The order of the low levels of CHeH⁷⁺ (line with spacings R and 3R/2, R = 0.8 bohr)

Two electrons move in the continuum around fixed nuclei: He, C and H lie on a line in that order, with spacings R and 3R/2, where R = 0.8. In atomic units Ĥ = h₁ + h₂ + 1/r₁₂, with h = −∇²/2 − 2/r_He − 6/r_C − 1/r_H. Energies omit the nuclear repulsion, 12/0.8 + 6/1.2 + 2/2 = 21. The point group is C∞v, of whose rotations about the z axis only multiples of 45° are used to sort the states. Levels are numbered 1¹Σ⁺, 2¹Σ⁺, … in each sector. How much of their order can be proved?

Bounds are rounded outwards (lower ones down, upper ones up). Gaps come from the printed numbers.

The states of h below −2.04 are counted by the eigenvalues above 1 of its Birman–Schwinger kernel. Expanding that in 1950 Sturmians, with a bound on the rest, shows that eigenvalue number 31 is at most 0.936, so there are only 30: 10×σ + 6×π + 3×δ + φ. Gaussian orbitals |i⟩ approximate those, and 6×σ + 3×π + δ more allow for correlation. Bounds on their residuals prove h ≥ Σ eᵢ|i⟩⟨i| − 2.04(1 − P), where P projects on all 44. These are the main ones used below, with their radius about the centre of charge, their mean inverse distance from each kind of centre (which shows where they sit) and their e:

orbital | √⟨r²⟩ | ⟨1/r_He⟩ | ⟨1/r_C⟩ | ⟨1/r_H⟩ | e
1σ | 0.292 | 1.27 | 5.99 | 0.83 | −21.353
2σ | 0.811 | 2.55 | 1.62 | 0.59 | −9.196
1π | 0.818 | 1.08 | 1.63 | 0.73 | −7.292
3σ | 0.991 | 0.76 | 1.58 | 1.26 | −7.155
4σ | 1.2 | 1.15 | 1.03 | 0.99 | −4.862
2π | 1.4 | 0.92 | 0.90 | 0.70 | −4.263
5σ | 1.6 | 1.00 | 0.93 | 0.68 | −4.245
1δ | 1.5 | 0.73 | 0.84 | 0.58 | −3.879
6σ | 1.9 | 0.61 | 0.87 | 0.79 | −3.702
3π | 1.8 | 0.63 | 0.83 | 0.57 | −3.693

Without repulsion a configuration has its bare energy, the sum of its e. A state with an electron outside P is only known to lie above −21.353 − 2.04 = −23.393, a ceiling on every bound from these orbitals. Bazley's projection restores part of the repulsion: by Cauchy–Schwarz, 1/r₁₂ is at least the operator that is (Q r₁₂ Q)⁻¹ on a set Q of configurations and 0 elsewhere, so that replacement lowers every level. Here Q holds all 1936 products, and the true Ĥ in the same space gives upper bounds (38 s). Each gap is relative to the level's distance below the one-electron ion at −21.348.

level | leading configuration (uncertified) | its bare energy | lower | upper | gap
1¹Σ⁺ | (1σ)² 99% | −21.353 − 21.353 = −42.706 | −39.398 | −39.099 | 1.7%
1³Σ⁺ | 1σ 2σ 99% | −21.353 − 9.196 = −30.549 | −29.222 | −29.203 | 0.24%
2¹Σ⁺ | 1σ 2σ 98% | −21.353 − 9.196 = −30.549 | −29.038 | −28.979 | 0.77%
2³Σ⁺ | 1σ 3σ 98% | −21.353 − 7.155 = −28.508 | −27.322 | −27.303 | 0.32%
1³Π | 1σ 1π 98% | −21.353 − 7.292 = −28.645 | −27.267 | −27.243 | 0.41%
3¹Σ⁺ | 1σ 3σ 96% | −21.353 − 7.155 = −28.508 | −27.162 | −27.099 | 1.1%
1¹Π | 1σ 1π 97% | −21.353 − 7.292 = −28.645 | −27.122 | −27.066 | 0.98%
3³Σ⁺ | 1σ 4σ 97% | −21.353 − 4.862 = −26.215 | −25.293 | −25.269 | 0.61%
4¹Σ⁺ | 1σ 4σ 94% | −21.353 − 4.862 = −26.215 | −25.274 | −25.245 | 0.74%
4³Σ⁺ | 1σ 5σ 93% | −21.353 − 4.245 = −25.598 | −24.807 | −24.787 | 0.58%
2³Π | 1σ 2π 98% | −21.353 − 4.263 = −25.616 | −24.784 | −24.759 | 0.73%
2¹Π | 1σ 2π 97% | −21.353 − 4.263 = −25.616 | −24.779 | −24.751 | 0.82%
5¹Σ⁺ | 1σ 5σ 89% | −21.353 − 4.245 = −25.598 | −24.741 | −24.701 | 1.2%
1³Δ | 1σ 1δ 97% | −21.353 − 3.879 = −25.232 | −24.455 | −24.430 | 0.81%
1¹Δ | 1σ 1δ 97% | −21.353 − 3.879 = −25.232 | −24.452 | −24.426 | 0.84%
5³Σ⁺ | 1σ 6σ 94% | −21.353 − 3.702 = −25.055 | −24.365 | −24.341 | 0.80%
3³Π | 1σ 3π 95% | −21.353 − 3.693 = −25.046 | −24.324 | −24.301 | 0.78%

The same calculation puts every other level at −24.299 or above, so exactly 5·1 + 3·2 + 5·3 + 4·6 = 50 states lie lower, counting each level's spin and spatial degeneracy. The proved order is 1¹Σ⁺ < 1³Σ⁺ < 2¹Σ⁺ < 2³Σ⁺ < 1³Π < {3¹Σ⁺, 1¹Π} < {3³Σ⁺, 4¹Σ⁺} < 4³Σ⁺ < {2³Π, 2¹Π} < 5¹Σ⁺ < {1³Δ, 1¹Δ} < 5³Σ⁺ < 3³Π, with overlapping enclosures in braces. Repulsion puts 2³Σ⁺ below 1¹Π, although 1σ 3σ starts 0.137 above 1σ 1π.

Separate Temple–Lehmann bounds with correlated Gaussians narrow 1¹Σ⁺ to [−39.1107088, −39.1106709], 1³Σ⁺ to [−29.205582, −29.205118], 2¹Σ⁺ to [−28.98324, −28.98274], 1³Π to [−27.246285, −27.245646] and 3¹Σ⁺ to [−27.1058, −27.1047].

Where one configuration makes up at least half of both a triplet and a singlet of the same symmetry, the best of these enclosures test Hund's rule. The means are those of the pure configuration in each spin:

configuration | levels | ⟨r₁₂⟩ | ⟨1/r₁₂⟩ | singlet − triplet | lower level
1σ 2σ | 1³Σ⁺, 2¹Σ⁺ | 0.845, 0.800 | 1.38, 1.64 | [0.221878, 0.222842] | triplet
1σ 3σ | 2³Σ⁺, 3¹Σ⁺ | 0.952, 0.928 | 1.24, 1.50 | [0.1972, 0.2173] | triplet
1σ 1π | 1³Π, 1¹Π | 0.824, 0.772 | 1.45, 1.70 | [0.123646, 0.180285] | triplet
1σ 4σ | 3³Σ⁺, 4¹Σ⁺ | 1.19, 1.19 | 0.981, 1.03 | [−0.005, 0.048] | undecided
1σ 5σ | 4³Σ⁺, 5¹Σ⁺ | 1.55, 1.53 | 0.842, 0.948 | [0.046, 0.106] | triplet
1σ 2π | 2³Π, 2¹Π | 1.32, 1.31 | 0.886, 0.900 | [−0.020, 0.033] | undecided
1σ 1δ | 1³Δ, 1¹Δ | 1.40, 1.40 | 0.833, 0.840 | [−0.022, 0.029] | undecided